A particle in a polyiamond of 45 triangles

·· ·· ·· ▲A ·· ·· ·· ·· ·· ·· ·· ··
·· ▼B ▲C ▼D ▲E ▼F ▲G ·· ▲H ·· ·· ··
·· ▲I ▼J ▲K ▼L ▲M ▼N ▲O ▼P ▲Q ▼R ··
·· ·· ▲S ▼T ▲U ▼V ▲W ▼X ▲Y ▼Z ·· ··
▼a ▲b ▼c ▲d ▼e ▲f ▼g ▲h ▼i ▲j ▼k ▲l
·· ·· ▲m ▼n ▲o ·· ▲p ▼q ▲r ▼s ·· ··

These equilateral triangles of side 1 are joined along their common edges. Bound the lowest eigenvalue λ₁ of the continuum −∇² with hard walls. Is the uncorrected Crouzeix–Raviart level a lower bound?

Bounds are rounded outwards (lower ones down, upper ones up), and the tabulated levels μ are rounded down. Gaps and percentages come from the printed numbers.

The area is 45√3/4, so Faber–Krahn gives λ₁ ≥ 0.9324. Along the three lattice directions, chord lengths ℓ are at most (6, 5, 5) in M; (6, 6, 4) in g and h; (5, 5, 5) in N. Each chord costs at least π²/ℓ², |∇ψ|² is 2/3 of the three squared derivatives' sum, and no triangle, listed or not, has a smaller Σ1/ℓ² than the first, so λ₁ ≥ (2π²/3)(1/36 + 1/25 + 1/25) ≥ 0.7091.

Crouzeix–Raviart functions are linear on each triangle and match only at edge midpoints. Their lowest level μ obeys μu = 16u − 4s, where s sums u over the other edges of an edge's two triangles. By Collatz–Wielandt, the largest s/u for any positive u on the 53 inner edges bounds μ from below:

edge | u | s | s/u ≤
AD | 19 | 30 + 39 = 69 | 3.632
BC | 18 | 30 + 33 = 63 | 3.500
CD | 30 | 19 + 18 + 33 + 39 = 109 | 3.634
CJ | 33 | 18 + 30 + 23 + 51 = 122 | 3.697
DE | 39 | 19 + 30 + 33 + 60 = 142 | 3.642
EF | 33 | 39 + 60 + 22 = 121 | 3.667
EL | 60 | 39 + 33 + 69 + 81 = 222 | 3.700
FG | 22 | 33 + 45 = 78 | 3.546
GN | 45 | 22 + 77 + 67 = 166 | 3.689
HP | 23 | 53 + 31 = 84 | 3.653
IJ | 23 | 33 + 51 = 84 | 3.653
JK | 51 | 33 + 23 + 69 + 63 = 188 | 3.687
KL | 69 | 60 + 51 + 63 + 81 = 255 | 3.696
KT | 63 | 51 + 69 + 43 + 70 = 233 | 3.699
LM | 81 | 60 + 69 + 77 + 91 = 297 | 3.667
MN | 77 | 45 + 81 + 91 + 67 = 284 | 3.689
MV | 91 | 81 + 77 + 86 + 91 = 335 | 3.682
NO | 67 | 45 + 77 + 53 + 73 = 248 | 3.702
OP | 53 | 23 + 67 + 73 + 31 = 194 | 3.661
OX | 73 | 67 + 53 + 83 + 67 = 270 | 3.699
PQ | 31 | 23 + 53 + 15 + 23 = 114 | 3.678
QR | 15 | 31 + 23 = 54 | 3.600
QZ | 23 | 31 + 15 + 39 = 85 | 3.696
ST | 43 | 63 + 25 + 70 = 158 | 3.675
Sc | 25 | 43 + 17 + 31 = 91 | 3.640
TU | 70 | 63 + 43 + 86 + 66 = 258 | 3.686
UV | 86 | 91 + 70 + 66 + 91 = 318 | 3.698
Ue | 66 | 70 + 86 + 45 + 43 = 244 | 3.697
VW | 91 | 91 + 86 + 83 + 76 = 336 | 3.693
WX | 83 | 73 + 91 + 76 + 67 = 307 | 3.699
Wg | 76 | 91 + 83 + 48 + 58 = 280 | 3.685
XY | 67 | 73 + 83 + 39 + 53 = 248 | 3.702
YZ | 39 | 23 + 67 + 53 = 143 | 3.667
Yi | 53 | 67 + 39 + 51 + 38 = 195 | 3.680
ab | 5 | 17 | 3.400
bc | 17 | 25 + 5 + 31 = 61 | 3.589
cd | 31 | 25 + 17 + 45 + 26 = 113 | 3.646
de | 45 | 66 + 31 + 26 + 43 = 166 | 3.689
dn | 26 | 31 + 45 + 10 + 10 = 96 | 3.693
ef | 43 | 66 + 45 + 48 = 159 | 3.698
fg | 48 | 76 + 43 + 58 = 177 | 3.688
gh | 58 | 76 + 48 + 51 + 39 = 214 | 3.690
hi | 51 | 53 + 58 + 39 + 38 = 188 | 3.687
hq | 39 | 58 + 51 + 16 + 18 = 143 | 3.667
ij | 38 | 53 + 51 + 17 + 18 = 139 | 3.658
jk | 17 | 38 + 18 + 5 = 61 | 3.589
js | 18 | 38 + 17 + 10 = 65 | 3.612
kl | 5 | 17 | 3.400
mn | 10 | 26 + 10 = 36 | 3.600
no | 10 | 26 + 10 = 36 | 3.600
pq | 16 | 39 + 18 = 57 | 3.563
qr | 18 | 39 + 16 + 10 = 65 | 3.612
rs | 10 | 18 + 18 = 36 | 3.600

So μ ≥ 16 − 4×248/67 = 80/67, from NO and XY. Liu's bound 1/λ₁ ≤ 1/μ + (0.1893h)² allows for what such functions miss on triangles of side h. With h = 1 it gives λ₁ ≥ 1.145. From above, take a continuous piecewise linear ψ with these values on the lattice with h = 1/2, where dots lie on the wall:

                 ·
               ·   ·
     ·   ·   ·   2   ·   ·   ·       ·
       ·   2   4   6   6   5   ·   ·   ·
         ·   4   8  11  11   8   ·   2   ·   ·   ·
       ·   2   7  13  16  16  12   8   4   2   ·
     ·   ·   ·  11  17  19  18  14   9   4   ·
           ·   7  14  18  19  17  12   6   ·
 ·   ·   ·   4   9  13  15  15  13   8   ·   ·   ·
   ·   0   2   4   7   8   9   9   8   4   1   0   ·
     ·   ·   ·   2   ·   ·   ·   5   4   2   ·   ·   ·
           ·   1   1   ·   ·   1   2   2   ·
         ·   ·   ·   ·   ·   ·   ·   ·   ·

With Σψ² = 5645 and Σψψ′ = 15241 over neighbouring pairs, λ₁ ≤ 32(16935 − 15241)/(16935 + 15241) ≤ 1.685. On finer meshes, the same two methods give:

h | edges | μ | lower | upper | gap/upper | time
1/2 | 241 | 1.415 | 1.397 | 1.673 | 16% | 20 ms
1/4 | 1022 | 1.4799 | 1.475 | 1.582 | 6.8% | 30 ms
1/8 | 4204 | 1.5071 | 1.5058 | 1.5487 | 2.8% | 90 ms
1/16 | 17048 | 1.51858 | 1.5182 | 1.5360 | 1.2% | 1.1 s (also bounding λ₂ to λ₅)

Given λ₂ ≥ 3 from the last mesh, Lehmann–Goerisch with 4813 quartic functions narrows this to 1.526998 ≤ λ₁ ≤ 1.527083.

At h = 1, μ ≈ 1.263. With λ₁ ≈ 1.5270, and from h = 1 to 1/16, μ/λ₁ − 1 is −17%, −7.3%, −3.1%, −1.3% and −0.55%. So μ isn't seen to exceed λ₁ on these meshes, though only Liu's term guarantees a bound. That term accounts for 14% of the slack at h = 1/2 and 4.3% at 1/16.